First stop band for sound in a laminate of three layers

Longitudinal waves cross an infinite laminate of period 1, obeying −(p u′)′ = λ w u with λ = (2πν)². Its layers have thicknesses d = 0.2, 0.1 and 0.7, moduli p = 50, 5 and 1, and densities w = 3, 5 and 1. Bound the frequencies ν₁ and ν₂ at the edges of the first gap.

Bounds are rounded outwards (lower ones down, upper ones up). Percentages come from the printed numbers, and those after “at least” are rounded down.

The edges are the two lowest antiperiodic eigenvalues λⱼ = 1/xⱼ, and by Hadamard's theorem the period's transfer matrix has (2 + tr T)/4 = Π(1 − λxⱼ). A layer with r = d/p, m = wd and φ² = λrm multiplies (u, pu′) by [[cos φ, r sin φ/φ], [−λm sin φ/φ, cos φ]]. The running product T is a power series with exact rational coefficients, shown here cut short and rounded:

through layer | r | m | T₁₁ | T₁₂ | T₂₁ | T₂₂
1 | 0.004 | 0.6 | 1 − 0.0012λ + 2.4000×10⁻⁷λ² | 0.004 − 0.0000016λ | −0.6λ + 0.00024λ² | 1 − 0.0012λ + 2.4000×10⁻⁷λ²
2 | 0.02 | 0.5 | 1 − 0.0182λ + 3.5207×10⁻⁵λ² | 0.024 − 7.8933×10⁻⁵λ | −1.1λ + 0.0046733λ² | 1 − 0.0082λ + 1.4540×10⁻⁵λ²
3 | 0.7 | 0.7 | 1 − 1.0332λ + 0.080653λ² | 0.724 − 0.0688656λ | −1.8λ + 0.34408λ² | 1 − 0.27λ + 0.013455λ²

The full, unrounded product has
(2 + tr T)/4 ≈ 1 − 0.3258 λ + 0.02352700 λ² − 0.0006132027 λ³ + 8.252559×10⁻⁶ λ⁴ − 6.802986×10⁻⁸ λ⁵ + …

The xⱼ are the Green's operator's eigenvalues, all positive, and Newton's identities give its traces sₙ = Σ xⱼⁿ:
s₁ = Σr Σm/4 = 0.724×1.8/4 = 0.3258
s₂ ≈ 0.3258 s₁ − 0.02352700 × 2 ≈ 0.05909164
s₃ ≈ 0.3258 s₂ − 0.02352700 s₁ + 0.0006132027 × 3 ≈ 0.01342657
s₄ ≈ 0.3258 s₃ − 0.02352700 s₂ + 0.0006132027 s₁ − 8.252559×10⁻⁶ × 4 ≈ 0.003150899
s₅ ≈ 0.3258 s₄ − 0.02352700 s₃ + 0.0006132027 s₂ − 8.252559×10⁻⁶ s₁ + 6.802986×10⁻⁸ × 5 ≈ 0.0007445626

Since x₁ ≤ s₁, ν₁ ≥ 0.278 (Lyapunov, Krein). The ratio sₙ/sₙ₋₁ bounds x₁ from below, being a weighted mean of the xⱼ. Likewise the roots of (s₃ − xs₂)(s₅ − xs₄) = (s₄ − xs₃)² are Ritz values, and bound x₁ and x₂ from below. From these s₂ to s₅, x² − 0.285801x + 0.0116164 ≈ 0, so x₁ ≥ 0.23673 and x₂ ≥ 0.0490. Each leaves less of s₅ for the other: x₁⁵ + x₂⁵ ≤ s₅, with x₂ ≤ x₁, gives x₁ ≤ 0.23679 and x₂ ≤ 0.0642. The exact traces confirm all four. Without rounding, in terms of ν = 1/(2π√x), and ending at other traces, against a true gap of about 0.3625 (uncertified, from the roots of 2 + tr T):

last trace | ν₁ | ν₂ | share of the gap proved
1 | ≥ 0.278 | ≥ 0.394 | none
2 | [0.322, 0.374] | ≥ 0.395 | 5.79%
3 | [0.3264, 0.3339] | ≥ 0.460 | 34.8%
4 | [0.32698, 0.32780] | [0.533, 0.944] | 56.6%
5 | [0.327074, 0.327109] | [0.629, 0.719] | 83.3%
6 | [0.3270805, 0.3270820] | [0.674, 0.695] | 95.7%
7 | [0.3270807, 0.3270809] | [0.6862, 0.6906] | 99.1%
8 | [0.3270808, 0.3270809] | [0.68887, 0.68976] | 99.8%
9 | [0.3270808, 0.3270809] | [0.68942, 0.68961] | 99.96%

Nine traces take 28 ms and forbid 0.3270809 < ν < 0.68942, a band 71% as wide as its central frequency. By their upper bounds, the two edges supply at least 72% and 16% of s₁, and 98% and 1.1% of s₃. The travel time is Σ√(rm) ≈ 0.0490 + 0.100 + 0.700, so Bragg's condition gives ν ≈ 0.589, inside the gap.